Free energy of the spin-½ Ising ferromagnet in a tilted field on the trellis lattice at T = 2

The infinite trellis lattice has sites A and B in each cell (x,y). The bonds are A–A(1,0), A–B, A–B(−1,0), A–B(0,−1), B–B(1,0) and their translates, where a bare letter means cell 0. Each site has Pauli matrices X, Y, Z, and H is the sum of −ZᵢZⱼ over bonds and −Xᵢ − 2 Zᵢ over sites. Bound f = −T ln tr e^(−H/T) per site.

Bounds are rounded outwards (lower ones down, upper ones up). Gaps and their scale Δ come from the printed numbers, and Δ is rounded up.

Cover the lattice with copies of a tile of N sites. The product of their Gibbs states gives Nf ≤ −T ln tr e^(−H_tile/T) + ⟨cut bonds⟩ (Gibbs–Bogoliubov). For a lower bound, put bonds related by H's symmetries in one class, and divide each coupling in the tile by the share of its class that the tiles keep. H is then the mean of that tiling's symmetric images, and as f is concave in H, Nf is at least the scaled tile's free energy.

The tile 1 = A, 2 = B has these levels.
on ↑↑, ↑↓, ↓↑, ↓↓, [−5, −1, −1, 0; −1, 1, 0, −1; −1, 0, 1, −1; 0, −1, −1, 3] gives −5.328, 0.546, 1, 3.783
With them unrounded, the trace is e^(2.6642) + e^(−0.273) + e^(−1/2) + e^(−1.89) ≈ 15.88, and the cut bonds add −2.816, so f ≤ −4.1730. It lacks a class of bond, and so gives no lower bound.

The tile 1 = B(−1,0), 2 = A, 3 = B, 4 = A(1,0), repeated by (2,0) and (0,1), has these levels.
−13.448, −5.347, −5.328, −3.605, 1 − 2√5, 0.155, 0.546, 1 (×2), 1.949, 2.305, 3.220, 3.783, 4.933, 1 + 2√5, 6.837
With them unrounded, the trace is e^(6.724) + e^(2.67) + e^(2.66) + e^(1.80) + e^(1.74) + … ≈ 876.8, and the cut bonds add −4.442, so f ≤ −4.4986.

These are the bounds from the most compact tiles found, with times that leave out that search.
N | bonds kept | f ≥ | f ≤ | time
2 | 1 of 5 | – | −4.1730 | <0.01 s
4 | 5 of 10 | – | −4.4986 | <0.01 s
6 | 9 of 15 | – | −4.5262 | 0.01 s
8 | 13 of 20 | – | −4.5371 | 0.06 s
10 | 17 of 25 | −4.5762 | −4.5513 | 2 s

Now order the sites by y, then x, then letter. Give each a shield, a few earlier sites, and let h be its bonds to earlier sites plus its field. By strong subadditivity, f is at least the mean over sites of ⟨h⟩ − T[S(site and shield) − S(shield)]. Each term alone is at least −T ln λmax(R), where R is e^(−h/T) traced over the site.
A has the earlier neighbours B(−1,0), A(−1,0), B(0,−1), and R has eigenvalues 2.521 (×4), 5.066 (×3), 12.88. Its shield then grows by B(1,−1).
B has the earlier neighbours A, B(−1,0), and R has eigenvalues 2.255, 3.386 (×2), 7.985. Its shield then grows by B(1,−1), B(2,−1).
So −ln(12.88 × 7.985) gives f ≥ −4.64. The Markov entropy decomposition instead minimizes that mean over density matrices that agree wherever their images under H's symmetries overlap, with shields grown to k sites. Its gap to the best tiling's f ≤ −4.5513 is given relative to Δ = 3.19, the most that the best lower bound lets f lie below −T ln 2.
k | unknown averages | f ≥ | gap/Δ | time
2 | 116 | −4.5733 | 0.69% | 0.2 s
3 | 190 | −4.5733 | 0.69% | 0.3 s
4 | 798 | −4.5733 | 0.69% | 4 s

These are some uncertified averages in the density matrices that attain those bounds, with a dash where none of them holds the sites.
average | k = 2 | k = 3 | k = 4
⟨ZZ⟩ on A, A(1,0) | 0.976 | 0.976 | 0.976
⟨ZZ⟩ on A, B | 0.976 | 0.976 | 0.976
⟨ZZ⟩ on A, B(0,−1) | 0.976 | 0.976 | 0.976
⟨X⟩ on A | 0.143 | 0.143 | 0.143
⟨Z⟩ on A | 0.988 | 0.988 | 0.988
⟨ZZ⟩ on B(−1,0), B(0,−1) | 0.978 | 0.976 | 0.976
⟨ZZ⟩ on A(−1,0), B(0,−1) | 0.977 | 0.978 | 0.976
⟨ZZ⟩ on B(−1,0), B(1,−1) | – | 0.977 | 0.976

For comparison, the high-temperature series −T ln 2 − (15/4)T⁻¹ − 11T⁻² − (307/8)T⁻³ is no bound. It is set beside the bounds on f here.
T | k = 3 ≥ | tiles ≤ | series
8 | −6.318 | −6.209 | −6.261
4 | −4.715 | −4.594 | −4.997
2 | −4.574 | −4.551 | −10.808
1 | −4.572 | −4.562 | −53.818
1/2 | −4.572 | −4.562 | −358.847